The anatomy of a DQG certificate for the guanidinium ion (CH₆N₃⁺), (12e, 10o)

The model geometry is planar D3h, with these bond lengths in Å: each C–N 1.33; N1–H1, N1–H2, N2–H3, N2–H4, N3–H5, N3–H6 1.01. Angle: H1–N1–C 121°. H is the Coulomb Hamiltonian of 12 electrons in the 10 natural orbitals of a ¹A₁ CASSCF/cc-pVDZ solution, with 10 inner orbitals (6 a₁, 4 b₂) kept full. This finite model is defined by its integrals in double precision, and its lower bounds say nothing about the continuum.

Orbitals (C2v labels; main atomic weights):
1 (a₂): nonbonding π; N2/N3 2p 99%
2 (b₁): nonbonding π; N1 2p 66%, N2/N3 2p 33%
3 (a₁): σ(C–N); N 2p 49%, C 2s 42%
4 (b₁): π(C–N); N 2p 60%, C 2p 40%
5 (a₁): σ(C–N1); C 2p 41%, N1 2p 31%
6 (b₂): σ(C–N2, C–N3); N2/N3 2p 46%, C 2p 41%
7 (b₁): π*(C–N); C 2p 59%, N 2p 40%
8 (a₁): σ*(C–N); C 2s 55%, N 2p 29%
9 (a₁): σ*(C–N1); C 2p 50%, N1 2p 19%
10 (b₂): σ*(C–N2, C–N3); C 2p 50%, N2/N3 2p 28%

The determinant Φ with occupations |2222220000⟩ lies at −204.5486 hartree. E is H's lowest singlet eigenvalue, in millihartree (mEh) from there, and −E will be called the correlation energy. Which spin and symmetry blocks of the D, Q and G conditions carry the lower bound, and which squares hold its slack?

Energy bounds are rounded outwards (lower ones down, upper ones up). The gaps and percentages that follow come from the printed numbers, except the channels' shares in Φ and Ψ, which are rounded to add up to 100%.

⟨H⟩ is linear in the one- and two-electron density matrices (the moments), so its minimum under conditions that every state obeys is a lower bound, here certified in interval arithmetic. The minimizing moments are called the optimum. With annihilators a, occupations n = a†a and their total N, ⟨B†B⟩ ≥ 0 for any linear combination B of monomials aa (D), a†a† (Q) or a†a (G). For aaa (T1) or a†aa (T2), the three-electron terms cancel in ⟨B†B + BB†⟩ ≥ 0. T2′ is ⟨B†B + CC†⟩ ≥ 0, where C is of type a†aa and B adds single annihilators to it. The moments are spin-invariant, and obey the sum rules ⟨X(N − 12)⟩ = ⟨XS_z⟩ = 0 for X = 1 or a†a. So the 12 electrons form 21 singlet and 45 triplet pairs, and the 8 holes 10 and 18. The singlet operators are P(p,q) = (a_p↑a_q↓ + a_q↑a_p↓)/√2, P(p,p) = a_p↑a_p↓ and C(p,q) = (a†_p↑a_q↑ + a†_p↓a_q↓)/√2, and the triplets are represented by R(p,q) = a_p↑a_q↑ and M(p,q) = a†_p↑a_q↓. Each condition thus splits into a singlet and a triplet channel, which are matrices with a row for each operator.

Full CI (3,564 ¹A₁ functions) gives a state Ψ with the leading weights |2222220000⟩ 0.954, |2022222000⟩ 0.0030, |0222222000⟩ 0.0030, |2221121010⟩ 0.0029, |2221211001⟩ 0.0029, |1222211100⟩ 0.0028 and occupations 1.987, 1.987, 1.986, 1.985, 1.980, 1.980, 0.040, 0.022, 0.017, 0.017. Ψ proves E ≤ −101.588 and is numerically exact, so a lower bound's gap to that is its own slack. DQG gives E ≥ −116.69 in 0.8 s, a gap of 15.102 mEh, or 15% of the correlation energy.

The multipliers found write H − L = Σ w B†B, with L the bound and w ≥ 0 in mEh, up to the sum rules and the spin average. So in Φ the squares add up to −L = 116.69 mEh. These are the largest, with the leading terms of each normalized B (all such details are uncertified).
block | terms of B that annihilate Φ | its other terms | w | ⟨B†B⟩ in Φ | product
G singlet A₁ | 0.54 C(3,8) + 0.52 C(5,9) + 0.52 C(6,10) + … | 0.10 C(7,4) + 0.08 C(9,5) + 0.08 C(10,6) + 0.07 C(8,3) − 0.07 C(3,3) + … | 1510 | 0.028 | 42.3
G singlet A₁ | 0.45 C(5,8) + 0.33 C(8,9) + 0.30 C(3,9) + … | 0.18 C(5,5) − 0.18 C(6,6) − 0.11 C(1,1) + 0.11 C(2,2) − 0.07 C(7,2) + … | 1702 | 0.0084 | 14.3
G singlet B₂ | 0.45 C(6,8) + 0.33 C(8,10) + 0.30 C(3,10) + … | 0.07 C(7,1) + 0.04 C(8,6) − 0.03 C(9,6) − 0.03 C(10,5) + 0.02 C(10,3) | 1702 | 0.0084 | 14.3
G triplet A₁ | 0.51 M(5,9) + 0.51 M(6,10) + 0.44 M(3,8) + … | −0.06 M(9,5) − 0.06 M(10,6) − 0.05 M(7,4) − 0.04 M(8,3) | 759 | 0.010 | 7.59
That is 67% of the sum.

In Ψ they add up to the gap, and the bound would be exact if every B annihilated Ψ. These are the largest there.
block | terms of B that annihilate Φ | its other terms | w | ⟨B†B⟩ in Ψ | product
G singlet B₁ | 0.68 C(3,7) + 0.63 C(4,8) + 0.19 C(1,10) + … | 0.04 C(7,3) + 0.03 C(8,4) | 499 | 0.0017 | 0.848
G singlet A₁ | 0.63 C(3,9) − 0.42 C(3,5) + 0.41 C(5,8) + … | −0.11 C(5,5) + 0.11 C(6,6) + 0.05 C(1,1) − 0.05 C(2,2) − 0.04 C(7,2) + … | 459 | 0.0018 | 0.826
G singlet B₂ | 0.63 C(3,10) − 0.42 C(3,6) + 0.41 C(6,8) + … | 0.04 C(7,1) + 0.04 C(10,3) + 0.03 C(8,6) | 459 | 0.0018 | 0.826
G singlet A₁ | 0.45 C(5,8) + 0.33 C(8,9) + 0.30 C(3,9) + … | 0.18 C(5,5) − 0.18 C(6,6) − 0.11 C(1,1) + 0.11 C(2,2) − 0.07 C(7,2) + … | 1702 | 0.00046 | 0.783
That is 22% of the sum.

Each channel's share of those two sums, over all its squares before rounding, and the bound without it:
channel | rows | in Φ | in Ψ | E ≥ without it | factor on the gap
D singlet | 55 | 5% | 5% | −118.85 | ×1.14
D triplet | 45 | < 1% | 1% | −116.72 | ×1.00
Q singlet | 55 | 11% | 9% | −127.2 | ×1.70
Q triplet | 45 | < 1% | 14% | −120.00 | ×1.22
G singlet | 100 | 70% | 54% | −442 | ×22.5
G triplet | 100 | 14% | 17% | −127.7 | ×1.73

Without the G singlet, the optimum violates G, for example on orbitals 3 [σ(C–N)], 5 [σ(C–N1)], 8 [σ*(C–N)] and 9 [σ*(C–N1)]. Take B₁ = a†₉↑a₅↑, B₂ = a†₉↓a₅↓ and B₃ = a†₃↑a₈↑.
rounded mean of | Ψ | optimum
B₁†B₁ = n₅↑(1−n₉↑) = n₅↑ − n₅↑n₉↑ | 0.987 | 0.954
B₂†B₂ = n₅↓(1−n₉↓) = n₅↓ − n₅↓n₉↓ | 0.987 | 0.954
B₃†B₃ = (1−n₃↑)n₈↑ = n₈↑ − n₃↑n₈↑ | 0.004 | 0.026
B₁†B₂ = a†₅↑a₉↑a†₉↓a₅↓ = −a†₅↑a†₉↓a₉↑a₅↓ | 0.003 | 0.000
B₁†B₃ = a†₅↑a₉↑a†₃↑a₈↑ = a†₃↑a†₅↑a₉↑a₈↑ | −0.009 | −0.183
B₂†B₃ = a†₅↓a₉↓a†₃↑a₈↑ = a†₃↑a†₅↓a₉↓a₈↑ | −0.030 | −0.184
For B = B₁ + B₂ + 4B₃, the last column gives ⟨B†B⟩ = 0.954 + 0.954 + 16×0.026 + 2×0.000 − 8×0.183 − 8×0.184 = −0.612, against 1.732 in Ψ.

Without the G triplet, the optimum violates G, for example on orbitals 1, 2 [nonbonding π], 9 [σ*(C–N1)] and 10 [σ*(C–N2, C–N3)]. Take B₁ = a†₂↑a₁₀↑ and B₂ = a†₁↑a₉↑.
rounded mean of | Ψ | optimum
B₁†B₁ = (1−n₂↑)n₁₀↑ = n₁₀↑ − n₂↑n₁₀↑ | 0.0003 | −0.0004
B₂†B₂ = (1−n₁↑)n₉↑ = n₉↑ − n₁↑n₉↑ | 0.0003 | −0.0004
B₁†B₂ = a†₁₀↑a₂↑a†₁↑a₉↑ = −a†₁↑a†₁₀↑a₉↑a₂↑ | −0.0003 | −0.0017
The last column's −0.0004 for B₁ is already impossible, and the cross term makes it worse. For B = B₁ + B₂, ⟨B†B⟩ = −0.0004 − 0.0004 − 2×0.0017 = −0.0042, against 0.0000 in Ψ.

Without the Q singlet, the optimum violates Q, for example on orbitals 1 [nonbonding π] and 7 [π*(C–N)]. Take B₁ = a†₇↑a†₇↓ and B₂ = a†₁↑a†₁↓.
rounded mean of | Ψ | optimum
B₁†B₁ = (1−n₇↑)(1−n₇↓) = 1 − n₇↑ − n₇↓ + n₇↑n₇↓ | 0.970 | 0.957
B₂†B₂ = (1−n₁↑)(1−n₁↓) = 1 − n₁↑ − n₁↓ + n₁↑n₁↓ | 0.003 | 0.001
B₁†B₂ = a₇↓a₇↑a†₁↑a†₁↓ = a†₁↑a†₁↓a₇↓a₇↑ | −0.054 | −0.094
For B = B₁ + 7B₂, the last column gives ⟨B†B⟩ = 0.957 + 49×0.001 − 14×0.094 = −0.310, against 0.361 in Ψ.

Without the Q triplet, the optimum violates Q, for example on orbitals 3 [σ(C–N)], 4 [π(C–N)], 5 [σ(C–N1)], 7 [π*(C–N)], 8 [σ*(C–N)] and 9 [σ*(C–N1)]. Take B₁ = a†₃↑a†₈↑, B₂ = a†₅↑a†₉↑ and B₃ = a†₄↑a†₇↑.
rounded mean of | Ψ | optimum
B₁†B₁ = (1−n₃↑)(1−n₈↑) = 1 − n₃↑ − n₈↑ + n₃↑n₈↑ | 0.0029 | 0.0031
B₂†B₂ = (1−n₅↑)(1−n₉↑) = 1 − n₅↑ − n₉↑ + n₅↑n₉↑ | 0.0043 | 0.0020
B₃†B₃ = (1−n₄↑)(1−n₇↑) = 1 − n₄↑ − n₇↑ + n₄↑n₇↑ | 0.0009 | 0.0018
B₁†B₂ = a₈↑a₃↑a†₅↑a†₉↑ = a†₅↑a†₉↑a₈↑a₃↑ | −0.0018 | −0.0018
B₁†B₃ = a₈↑a₃↑a†₄↑a†₇↑ = a†₄↑a†₇↑a₈↑a₃↑ | −0.0006 | −0.0027
B₂†B₃ = a₉↑a₅↑a†₄↑a†₇↑ = a†₄↑a†₇↑a₉↑a₅↑ | −0.0001 | −0.0006
For B = B₁ + B₂ + B₃, the last column gives ⟨B†B⟩ = 0.0031 + 0.0020 + 0.0018 − 2×0.0018 − 2×0.0027 − 2×0.0006 = −0.0033, against 0.0031 in Ψ.

Without the D singlet, the optimum violates D, for example on orbitals 3 [σ(C–N)], 9 [σ*(C–N1)] and 10 [σ*(C–N2, C–N3)]. Take B₁ = a₃↓a₃↑, B₂ = a₉↓a₉↑ and B₃ = a₁₀↓a₁₀↑.
rounded mean of | Ψ | optimum
B₁†B₁ = n₃↑n₃↓ | 0.9881 | 0.9892
B₂†B₂ = n₉↑n₉↓ | 0.0027 | 0.0039
B₃†B₃ = n₁₀↑n₁₀↓ | 0.0027 | 0.0039
B₁†B₂ = a†₃↑a†₃↓a₉↓a₉↑ | −0.0168 | −0.0513
B₁†B₃ = a†₃↑a†₃↓a₁₀↓a₁₀↑ | −0.0168 | −0.0513
B₂†B₃ = a†₉↑a†₉↓a₁₀↓a₁₀↑ | 0.0012 | −0.0014
For B = B₁ + 7B₂ + 7B₃, the last column gives ⟨B†B⟩ = 0.9892 + 49×0.0039 + 49×0.0039 − 14×0.0513 − 14×0.0513 − 98×0.0014 = −0.2022, against 0.8999 in Ψ.

Dropping a single symmetry block of G gives these lower bounds, and factors on the gap.
symmetry | rows | singlet | triplet
A₁ | 30 | −421 (×21.2) | −125.0 (×1.55)
A₂ | 20 | −119.43 (×1.18) | −117.01 (×1.02)
B₁ | 28 | −123.5 (×1.45) | −117.55 (×1.06)
B₂ | 22 | −199.4 (×6.48) | −118.96 (×1.15)

Adding three-index channels to DQG, one at a time:
added | rows | E ≥ | gap closed | seconds
T1 doublet | 330 | −107.51 | 61% | 1.3
T1 quartet | 120 | −113.07 | 24% | 0.7
T2′ doublet | 1010 | −102.050 | 97% | 11
T2′ quartet | 450 | −107.30 | 62% | 2.3
all four | 1910 | −102.050 | 97% | 17